The best order of 7 unequal ions in a linear harmonic trap

7 classical particles move on the x axis: 4 of kind A (charge q = 1, trap energy 2x²), 1 of kind B (charge q = 3, trap energy 0.5x²) and 2 of kind C (charge q = 4, trap energy x²). A pair at distance r adds qq′/r. Find the order in the ground state, and enclose its energy E₀.

Bounds, including the cost of other orders, are rounded outwards (lower ones down, upper ones up), and the closest rival's energy down and its slack up. Percentages come from the printed bounds.

Clusters first. Write each trap energy as kx²/2. The k total 21, so Lagrange's identity bounds the trap energy below by Σ_pairs kk′r²/42, and each pair can be minimized alone.
pair | number | energy | best r | minimum
AA | 6 | (8/21)r² + 1/r | 1.095 | 1.3700
AB | 4 | (2/21)r² + 3/r | 2.507 | 1.7952
AC | 8 | (4/21)r² + 4/r | 2.19 | 2.7400
BC | 2 | (1/21)r² + 12/r | 5.013 | 3.5905
CC | 1 | (2/21)r² + 16/r | 4.38 | 5.4801
So E₀ ≥ 49.98. The sum of a triple's three such pair energies has the minimum (certified as below) AAA 4.586 (×4), AAB 5.112 (×6), AAC 7.128 (×12), BAC 8.134 (×8), CAC 10.960 (×4), BCC 13.751 (×1). Each pair lies in 5 triples, and dividing the total by 5 gives E₀ ≥ 51.44. The 35 clusters of 4, divided by 10, give 53.12. The 21 clusters of 5, divided by 10, give 54.95.

In a fixed order each pair energy is convex in x′ − x, so it lies above its tangent at trial positions, a constant force qq′/r². The particles then decouple. With G the net force on one from the others, minimizing kx²/2 − Gx gives E ≥ E_trial − Σ (kx − G)²/(2k) for that whole order. Take BCAAAAC at −3.9, −1.8, −0.6, −0.1, 0.4, 0.9, 2.5. For each later particle, a row gives the distance, the pair energy and the force on that particle.
B₁ | 2.1, 5.714, 2.721 | 3.3, 0.909, 0.275 | 3.8, 0.789, 0.208 | 4.3, 0.698, 0.162 | 4.8, 0.625, 0.13 | 6.4, 1.875, 0.293
C₂ | 1.2, 3.333, 2.778 | 1.7, 2.353, 1.384 | 2.2, 1.818, 0.826 | 2.7, 1.481, 0.549 | 4.3, 3.721, 0.865
A₃ | 0.5, 2, 4 | 1, 1, 1 | 1.5, 0.667, 0.444 | 3.1, 1.29, 0.416
A₄ | 0.5, 2, 4 | 1, 1, 1 | 2.6, 1.538, 0.592
A₅ | 0.5, 2, 4 | 2.1, 1.905, 0.907
A₆ | 1.6, 2.5, 1.563
particle | G | kx | slack
B₁ | −3.789 | −3.9 | 0.00616
C₂ | −3.681 | −3.6 | 0.00164
A₃ | −2.807 | −2.4 | 0.0207
A₄ | 0 | −0.4 | 0.0200
A₅ | 1.081 | 1.6 | 0.0337
A₆ | 4.56 | 3.6 | 0.115
C₇ | 4.636 | 5 | 0.0331
The rows' pair energies sum to 10.61 + 12.706 + 4.957 + 4.538 + 3.905 + 2.5, and the trap adds 19.775. The minimum for BCAAAAC is therefore in [58.76, 59.00].

trial for BCAAAAC | lower | upper | gap/E₀
equal spacing 1.1 from −3.7, matched to the equilibrium | −3 | 73 | 129%
equilibrium rounded to 0.1 | 58.76 | 59.00 | 0.41%
equilibrium rounded to 0.01 | 58.9559 | 58.9619 | 0.010%
equilibrium rounded to 0.001 | 58.961310 | 58.961338 | 4.7×10⁻⁵%
Measured from the final upper bound, the cluster bounds leave 15%, 13%, 9.9% and 6.8%.

The closest rival, BAAAACC, taken at −3, −1.2, −0.6, −0.1, 0.4, 1.4, 3.2, has the unbalanced forces 0.005, 0.933, −0.578, −0.562, −0.46, 0.251, 0.212, so it can't go below its energy less its slack, 62.033 − 0.244 = 61.789. Certifying all 54 orders (up to reflection) at their equilibria, in interval arithmetic, took 0.1 s. The table has the lowest 14 and the highest two.
rank | order | spacings | E, at least
1 | BCAAAAC | 2.07, 1.19, 0.52, 0.49, 0.54, 1.52 | 58.961334
2 | BAAAACC | 1.83, 0.54, 0.49, 0.50, 1.04, 1.82 | 61.98
3 | CAAAABC | 1.52, 0.53, 0.49, 0.51, 1.02, 1.64 | 62.15
4 | BACAAAC | 1.86, 0.79, 0.88, 0.49, 0.53, 1.53 | 64.71
5 | BAAACAC | 1.85, 0.53, 0.49, 0.83, 0.80, 1.55 | 65.93
6 | CAAABAC | 1.52, 0.52, 0.48, 0.76, 0.70, 1.51 | 66.44
7 | BAACAAC | 1.86, 0.53, 0.77, 0.79, 0.53, 1.54 | 66.68
8 | CAABAAC | 1.52, 0.52, 0.69, 0.69, 0.52, 1.52 | 67.63
9 | ACAAACB | 0.76, 0.95, 0.50, 0.52, 1.21, 2.06 | 67.67
10 | AAAACCB | 0.54, 0.48, 0.48, 0.89, 1.59, 1.98 | 70.59
11 | ACAAABC | 0.75, 0.95, 0.49, 0.51, 1.04, 1.62 | 70.97
12 | AACAACB | 0.52, 0.73, 0.83, 0.52, 1.23, 2.04 | 71.42
13 | ABAAACC | 0.66, 0.88, 0.49, 0.50, 1.05, 1.81 | 71.51
14 | AAACACB | 0.53, 0.47, 0.76, 0.82, 1.25, 2.02 | 72.35
53 | AABCCAA | 0.46, 0.56, 1.06, 1.18, 0.65, 0.48 | 99.40
54 | AACBCAA | 0.47, 0.65, 1.07, 1.07, 0.65, 0.47 | 99.49
The first equilibrium's energy is at most 58.961335. So 58.961334 ≤ E₀ ≤ 58.961335, and the ground state is BCAAAAC. Any inequivalent order costs at least 3.0 more, about 5.1% of E₀.